The Hartree–Fock weight in CSe, from energy moments

CSe has a bond of 1.68 Å, with z pointing from C to Se. Ĥ is the Coulomb Hamiltonian of 10 electrons (30 more are frozen) in 8 orbitals: 8σ² 9σ² 10σ² 4π⁴ of Hartree–Fock (RHF) in cc-pVTZ, and the 3 virtual combinations closest to the STO-3G space. Its rounded integrals define a finite-basis problem, not the continuum one. Energies are in mEh, with totals counted from E(RHF) = −2437.669 Eh. The Fock levels are 8σ −1037 (60% on Se), 9σ −678 (59% on Se), 10σ −451 (71% on C), 4π −423 (74% on Se), 5π 126 (74% on C) and 11σ 458 (52% on Se). Percentages are uncertified weights of orbitals on atoms and, below, of vectors in excitations i → a of the RHF determinant (only the largest are listed).

ψ is the lowest of 328 ¹A₁ states (in C₂v), with energy E₀. Bound w = |⟨Φ|ψ⟩|², for the RHF determinant Φ, from its Lanczos coefficients a_k (diagonal) and b_k, which encode its energy moments, and a sharp floor under the second level. Bounds are rounded outwards. Widths are taken from the printed bounds; other table entries, intermediate steps and diagnostics use unrounded values.

As exceptions, (V/D)², the share of the variance and the share of the slack come from the printed numbers.

The second ¹A₁ level (89% 4π → 5π), rounded down, is β = 130. A verified Cholesky factorization of Ĥ − β plus a rank-one term proves that only ψ lies below it (this step needs the whole matrix, and is not timed below). So w is Φ's whole weight below 130. These are the heaviest excitations in ψ, each with the norm V and mean energy D of its part of ĤΦ, and the first-order weight (V/D)² (all uncertified):
excitation | coupling V | energy D | (V/D)² | weight in ψ
4π² → 5π² | 198 | 963 | 0.042 | 0.041
10σ 4π → 5π 11σ | 170 | 1094 | 0.024 | 0.013
4π → 5π | 0 | – | 0 | 0.0075
9σ² → 5π² | 87 | 1105 | 0.0062 | 0.0058
8σ 4π → 5π 11σ | 121 | 1646 | 0.0054 | 0.0046

Their V² make up 71% of the variance, b₁² = 356.61². With a₁ = 0, Cantelli's inequality gives w ≥ 130²/(130² + 356.61²) ≈ 0.117. Next, a₂ = 1494.88, so the Ritz values are 747.44 ∓ √(747.44² + 356.61²) = −80.71 and 1575.59. As E₀ is below the first, averaging (Ĥ − 1575.59)² in Φ gives w ≤ (356.61² + 1575.59²)/1656.30² ≈ 0.952 (Gauss). For the other side, the pivots of the Lanczos matrix minus β start from d₁ = −130, with d₂ = 1494.88 − 130 + 356.61²/130 = 2343.1. Closing the chain with a* = β + b₂²/d₂ = 130 + 780.76²/2343.1 = 390.2 makes β an eigenvalue, with the levels −195.7, 130 and 1950.7 (Gauss–Radau) and the lowest eigenvector (1, −0.5487, 0.7312). No spectrum with these moments has less weight below β (Chebyshev–Markov–Stieltjes), so w ≥ 1/(1 + 0.5487² + 0.7312²) ≈ 0.544.

Repeating this for 10 steps (0.9 ms to find a_k and b_k), the lowest levels also enclose E₀ (Lehmann, Ritz). The last column uses the uncertified w = 0.90350:
k | a_k | b_k | d_k | a* | E₀ ≥ | E₀ ≤ | w ≥ | w ≤ | width/(1 − w)
1 | 0 | 357 | −130 | −848 | −978.3 | 0 | 0.117 | 1 | 9.2
2 | 1495 | 781 | 2343 | 390 | −195.7 | −80.7 | 0.544 | 0.952 | 4.2
3 | 2499 | 1277 | 2109 | 904 | −123.6 | −93.9 | 0.772 | 0.930 | 1.6
4 | 2957 | 1499 | 2053 | 1225 | −108.3 | −98.0 | 0.852 | 0.919 | 0.69
5 | 3084 | 1580 | 1860 | 1472 | −104.1 | −99.7 | 0.879 | 0.913 | 0.35
6 | 3560 | 1637 | 2087 | 1414 | −102.3 | −100.5 | 0.892 | 0.909 | 0.18
7 | 2928 | 1137 | 1514 | 984 | −101.58 | −100.95 | 0.8992 | 0.9058 | 0.068
8 | 2207 | 1209 | 1223 | 1325 | −101.39 | −101.11 | 0.9012 | 0.9045 | 0.034
9 | 3464 | 1716 | 2139 | 1506 | −101.29 | −101.17 | 0.9024 | 0.9040 | 0.017
10 | 3234 | 1275 | 1728 | 1070 | −101.241 | −101.197 | 0.90301 | 0.90365 | 0.0066

At k = 3, 83% of the slack is in the lower bound, whose spectrum puts 0.18 at 130. The true second level has no weight, and the heaviest excited levels have 0.017 at 256 (65% 4π → 5π), 0.014 at 567 (42% 4π² → 5π²) and 0.0072 at 722 (37% 9σ → 11σ), uncertified. Lowering β to 14 or −55 would leave w ≥ 0.514 or 0.114. Knowing E₀ = −101.21 would give Eckart's w ≥ 130/231.21 ≈ 0.562, and Gordon's w ≤ 1/(1 + (101.21/356.61)²) ≈ 0.926, and then [0.846, 0.913] at k = 2, [0.886, 0.908] at k = 3 and [0.8966, 0.9053] at k = 4.

Varying C–Se, with new orbitals each time:
C–Se | b₁ | a₂ | b₂ | β | w ≥ (Cantelli) | w at k = 2 | w later | heaviest excitation
1.50 Å | 354 | 1642 | 784 | 206 | 0.252 | [0.702, 0.960] | [0.9246, 0.9268] at k = 7 | 3.5% 4π² → 5π²
1.68 Å | 357 | 1495 | 781 | 130 | 0.117 | [0.544, 0.952] | [0.9012, 0.9045] at k = 8 | 4.1% 4π² → 5π²
2.00 Å | 352 | 1247 | 772 | 16 | 0.002 | [0.185, 0.936] | [0.8270, 0.8306] at k = 11 | 5.0% 4π² → 5π²
2.30 Å | 311 | 1005 | 671 | −61 | none | [0.007, 0.925] | [0.6350, 0.6399] at k = 14 | 13% 4π → 5π
2.70 Å | 229 | 856 | 379 | −112 | none | [0, 0.941] | [0.2088, 0.2132] at k = 20 | 40% 10σ 4π → 11σ 5π

So w falls at each step from 1.50 Å to 2.70 Å.